At which order in the interaction does each density-matrix bound fail? 1,2-difluoroethane (FCH₂CH₂F), (8e, 8o)

The model geometry is C2h, with these bond lengths in Å: C1–F1, C2–F2 1.37; C1–C2 1.53; C1–H1, C1–H2, C2–H3, C2–H4 1.09. Angles: F1–C1–C2 109°, H1–C1–C2 111°. Dihedrals: H1–C1–C2–F2 −62°, F1–C1–C2–F2 180°. H is the Coulomb Hamiltonian of 8 electrons in the 8 active orbitals of a ¹Ag CASSCF/cc-pVDZ solution, with 13 inner orbitals (6 ag, 1 bg, 1 au, 5 bu) kept full. The orbitals listed are the canonical Hartree–Fock orbitals of this H. This finite model is defined by its integrals in double precision, and its lower bounds say nothing about the continuum.

Orbitals (C2h labels; main atomic weights):
1 (bu): σ(C–H); H 1s 42%, C 2s 29%
2 (ag): σ(C–H); H 1s 48%, C 2p 32%
3 (au): σ(C–H); C 2p 61%, H 1s 38%
4 (bg): σ(C–H); H 1s 50%, C 2p 48%
5 (au): σ*(C–H); H 1s 60%, C 2p 33%
6 (bu): σ*(C–C, C–H); H 1s 56%, C 2s 26%
7 (ag): σ*(C–H); H 1s 48%, C 2s 27%
8 (bg): σ*(C–H); H 1s 48%, C 2p 46%

The determinant Φ with occupations |22220000⟩ lies at −276.9392 hartree. E is H's lowest singlet eigenvalue, in millihartree (mEh) from there, and −E will be called the correlation energy. Now let F be Φ's Fock operator and H(λ) = F + λ(H − F), with integrals again in double precision. E(λ) is its lowest singlet eigenvalue minus ⟨Φ|H(λ)|Φ⟩. How do the lower bounds on E(λ)/λ² depend on λ?

Energy bounds are rounded outwards (lower ones down, upper ones up). The gaps and percentages that follow come from the printed numbers, and are rounded up where marked ≤.

⟨H⟩ is linear in the one- and two-electron density matrices (the moments), so its minimum under conditions that every state obeys is a lower bound, here certified in interval arithmetic. The minimizing moments are called the optimum. With annihilators a, occupations n = a†a and their total N, ⟨B†B⟩ ≥ 0 for any linear combination B of monomials aa (D), a†a† (Q) or a†a (G). For aaa (T1) or a†aa (T2), the three-electron terms cancel in ⟨B†B + BB†⟩ ≥ 0. The moments are spin-invariant, and obey the sum rules ⟨X(N − 8)⟩ = ⟨XS_z⟩ = 0 for X = 1 or a†a.

The orbital energies are −800, −717, −643, −540, 658, 686, 700, 755 mEh. As λ → 0, E/λ² tends to the MP2 energy. In it, moving electrons i,j → a,b gives −c(x² + y² − xy)/Δ, with the repulsion integrals x = (i,a|j,b) and y = (i,b|j,a), the rise Δ in orbital energies, and c = 1, 2 or 4 orderings of the indices. The largest terms are:
3,4 → 5,8: (3,5|4,8) = 67 and (3,8|4,5) = 55, so −4×(67² + 55² − 67×55)/2596 = −5.9
1,2 → 6,7: (1,6|2,7) = 66 and (1,7|2,6) = 60, so −4×(66² + 60² − 66×60)/2903 = −5.5
2,4 → 7,8: (2,7|4,8) = −54 and (2,8|4,7) = −28, so −4×(54² + 28² − 54×28)/2712 = −3.2
1,4 → 6,8: (1,6|4,8) = −55 and (1,8|4,6) = −29, so −4×(55² + 29² − 55×29)/2781 = −3.3
1,3 → 5,6: (1,5|3,6) = −28 and (1,6|3,5) = −52, so −4×(28² + 52² − 28×52)/2787 = −2.9
2,3 → 5,7: (2,5|3,7) = −29 and (2,7|3,5) = −51, so −4×(29² + 51² − 29×51)/2718 = −2.9
2,4 → 5,6: (2,5|4,6) = 34 and (2,6|4,5) = 45, so −4×(34² + 45² − 34×45)/2601 = −2.5
From unrounded integrals, all terms add up to −50.04 (uncertified).

Bounds on E/λ², from above by the numerically exact full-CI state Ψ, with each gap as a share of that correlation energy. Pauli caps each spin orbital at one electron, and – was not solved.
λ | weight of Φ | upper | D+Pauli | DQ | DG | DQG | DQG+T1 | DQG+T1+T2
1/32 | 0.99998 | −50.515 | −114670 (226902%) | −220.6 (337%) | −52.88 (4.7%) | −51.935 (2.8%) | −50.763 (0.49%) | –
1/16 | 0.99993 | −50.996 | −57393 (112444%) | −217.9 (327%) | −53.39 (4.7%) | −52.435 (2.8%) | −51.237 (0.47%) | –
1/8 | 0.9997 | −51.9886 | −28753 (55206%) | −212.7 (309%) | −54.45 (4.7%) | −53.466 (2.8%) | −52.214 (0.43%) | −51.9888 (≤ 0.00039%)
1/4 | 0.9987 | −54.0981 | −14431 (26576%) | −203.8 (277%) | −56.69 (4.8%) | −55.664 (2.9%) | −54.2955 (0.36%) | −54.0989 (0.0015%)
1/2 | 0.9937 | −58.9019 | −7269 (12241%) | −192.7 (227%) | −61.82 (5.0%) | −60.704 (3.1%) | −59.110 (0.35%) | −58.9064 (0.0076%)
1 | 0.963 | −71.8125 | −3696 (5047%) | −322 (348%) | −75.78 (5.5%) | −74.40 (3.6%) | −72.255 (0.62%) | −71.8508 (0.053%)
2 | 0.580 | −130.540 | −1951 (1395%) | −1536 (1077%) | −138.41 (6.0%) | −136.70 (4.7%) | −132.475 (1.5%) | −131.139 (0.46%)
−1/2 | 0.9965 | −43.5615 | −10022 (22907%) | −293 (573%) | −45.57 (4.6%) | −44.784 (2.8%) | −43.946 (0.88%) | −43.5627 (0.0028%)
−1 | 0.989 | −38.6004 | −5349 (13757%) | −1116 (2791%) | −40.438 (4.8%) | −39.801 (3.1%) | −39.157 (1.4%) | −38.6084 (0.021%)
seconds at λ = 1 | – | – | 0.06 | 0.07 | 0.2 | 0.2 | 0.3 | 2.1

If a gap in E goes as λᵖ, then doubling λ multiplies the gap in E/λ² by 2ᵖ⁻².
conditions | λ | p
D+Pauli | 1/32 to 1/16 | 2 + log₂(57342.004/114619.485) = 1.0
DQ | 1/32 to 1/16 | 2 + log₂(166.904/170.085) = 2.0
DG | 1/32 to 1/16 | 2 + log₂(2.394/2.365) = 2.0
DQG | 1/32 to 1/16 | 2 + log₂(1.439/1.420) = 2.0
DQG+T1 | 1/32 to 1/16 | 2 + log₂(0.241/0.248) = 2.0
DQG+T1+T2 | 1/2 to 1 | 2 + log₂(0.0383/0.0045) = 5.1
To judge by these couplings: D+Pauli fails already at first order; DQ, DG, DQG and DQG+T1 get the second-order (MP2) term wrong; DQG+T1+T2 has an error that falls much faster than λ².

An eigenvalue is the least value of a condition's mean square over B with coefficients of norm 1. These are uncertified, like the moments below (– if above −10⁻⁵).
λ | 1/8 | 1/4 | 1/2 | 1 | 2 | −1/2 | −1
G at the DQ optimum | −0.0087 | −0.035 | −0.14 | −3.0 | −3.0 | −0.17 | −3.0
T1 at the DQG optimum | −0.00005 | −0.00019 | −0.00081 | −0.0036 | −0.040 | −0.00054 | −0.0015
T2 at the DQG optimum | −0.00010 | −0.00043 | −0.0019 | −0.0095 | −0.056 | −0.0011 | −0.0029

At λ = 1/4, the DQ optimum violates G, for example on orbitals 1, 2, 3, 4 [σ(C–H)]. Take B₁ = a†₂↑a₄↑ and B₂ = a†₁↑a₃↑.
rounded mean of | Ψ | DQ
B₁†B₁ = (1−n₂↑)n₄↑ = n₄↑ − n₂↑n₄↑ | 0.0003 | −0.0004
B₂†B₂ = (1−n₁↑)n₃↑ = n₃↑ − n₁↑n₃↑ | 0.0003 | −0.0004
B₁†B₂ = a†₄↑a₂↑a†₁↑a₃↑ = −a†₁↑a†₄↑a₃↑a₂↑ | 0.0000 | 0.0011
The last column's −0.0004 for B₁ is already impossible, and the cross term makes it worse. For B = B₁ − B₂, ⟨B†B⟩ = −0.0004 − 0.0004 − 2×0.0011 = −0.0030, against 0.0006 in Ψ.

At λ = 1/4, the DQG optimum violates T1, for example on orbitals 3 [σ(C–H)], 5 [σ*(C–H)], 6 [σ*(C–C, C–H)] and 7, 8 [σ*(C–H)]. Take B₁ = a₇↑a₆↓a₃↑ and B₂ = a₈↓a₅↑a₃↑ (braces are anticommutators).
rounded mean of | Ψ | DQG
{B₁†, B₁} = n₃↑n₆↓n₇↑ + (1−n₃↑)(1−n₆↓)(1−n₇↑) = 1 − n₃↑ − n₆↓ − n₇↑ + n₃↑n₆↓ + n₃↑n₇↑ + n₆↓n₇↑ | 0.000320 | 0.000220
{B₂†, B₂} = n₃↑n₅↑n₈↓ + (1−n₃↑)(1−n₅↑)(1−n₈↓) | 0.000186 | 0.000001
{B₁†, B₂} = [n₃↑ + (1−n₃↑)]a†₆↓a†₇↑a₈↓a₅↑ = a†₆↓a†₇↑a₈↓a₅↑ | 0.000073 | 0.000081
In the last column the cross term's size exceeds the Cauchy–Schwarz limit √(0.000220×0.000001) = 0.000015. For B = B₁ − 2B₂, ⟨B†B + BB†⟩ = 0.000220 + 4×0.000001 − 4×0.000081 = −0.000100, against 0.000772 in Ψ.

At λ = 1/4, the DQG optimum violates T2, for example on orbitals 2, 4 [σ(C–H)], 5 [σ*(C–H)] and 6 [σ*(C–C, C–H)]. Take B₁ = a†₄↓a₅↓a₂↑ and B₂ = a†₂↓a₆↓a₂↑.
rounded mean of | Ψ | DQG
{B₁†, B₁} = n₂↑(1−n₄↓)n₅↓ + (1−n₂↑)n₄↓(1−n₅↓) = n₄↓ − n₂↑n₄↓ + n₂↑n₅↓ − n₄↓n₅↓ | 0.00030 | 0.00026
{B₂†, B₂} = n₂↑(1−n₂↓)n₆↓ + (1−n₂↑)n₂↓(1−n₆↓) | 0.00025 | 0.00001
{B₁†, B₂} = −[n₂↑ + (1−n₂↑)]a†₂↓a†₅↓a₆↓a₄↓ = −a†₂↓a†₅↓a₆↓a₄↓ | 0.00011 | 0.00013
In the last column the cross term's size exceeds the Cauchy–Schwarz limit √(0.00026×0.00001) = 0.00005. For B = B₁ − 2B₂, ⟨B†B + BB†⟩ = 0.00026 + 4×0.00001 − 4×0.00013 = −0.00022, against 0.00086 in Ψ.

At λ = 2, the DQ optimum violates G, for example on orbitals 1, 2, 3, 4 [σ(C–H)]. Take B₁ = a†₂↑a₃↓ and B₂ = a†₁↑a₄↓.
rounded mean of | Ψ | DQ
B₁†B₁ = (1−n₂↑)n₃↓ = n₃↓ − n₂↑n₃↓ | 0.084 | −0.247
B₂†B₂ = (1−n₁↑)n₄↓ = n₄↓ − n₁↑n₄↓ | 0.072 | −0.250
B₁†B₂ = a†₃↓a₂↑a†₁↑a₄↓ = −a†₁↑a†₃↓a₄↓a₂↑ | 0.023 | −1.233
The last column's −0.250 for B₂ is already impossible, and the cross term makes it worse. For B = B₁ + B₂, ⟨B†B⟩ = −0.247 − 0.250 − 2×1.233 = −2.963, against 0.202 in Ψ.

At λ = −1, the DG optimum violates Q, for example on orbitals 4 [σ(C–H)] and 5, 8 [σ*(C–H)]. Take B₁ = a†₅↑a†₅↓, B₂ = a†₈↑a†₈↓ and B₃ = a†₄↑a†₄↓.
rounded mean of | Ψ | DG
B₁†B₁ = (1−n₅↑)(1−n₅↓) = 1 − n₅↑ − n₅↓ + n₅↑n₅↓ | 0.9954 | 0.9967
B₂†B₂ = (1−n₈↑)(1−n₈↓) = 1 − n₈↑ − n₈↓ + n₈↑n₈↓ | 0.9953 | 0.9967
B₃†B₃ = (1−n₄↑)(1−n₄↓) = 1 − n₄↑ − n₄↓ + n₄↑n₄↓ | 0.0010 | 0.0010
B₁†B₂ = a₅↓a₅↑a†₈↑a†₈↓ = a†₈↑a†₈↓a₅↓a₅↑ | 0.0008 | 0.0020
B₁†B₃ = a₅↓a₅↑a†₄↑a†₄↓ = a†₄↑a†₄↓a₅↓a₅↑ | 0.0179 | 0.0317
B₂†B₃ = a₈↓a₈↑a†₄↑a†₄↓ = a†₄↑a†₄↓a₈↓a₈↑ | 0.0212 | 0.0286
For B = B₁ + B₂ − 24B₃, the last column gives ⟨B†B⟩ = 0.9967 + 0.9967 + 576×0.0010 + 2×0.0020 − 48×0.0317 − 48×0.0286 = −0.3210, against 0.6915 in Ψ.

The DQ gap is 63 times the DG gap with repulsion (λ = 1), and 586 times it with attraction (λ = −1).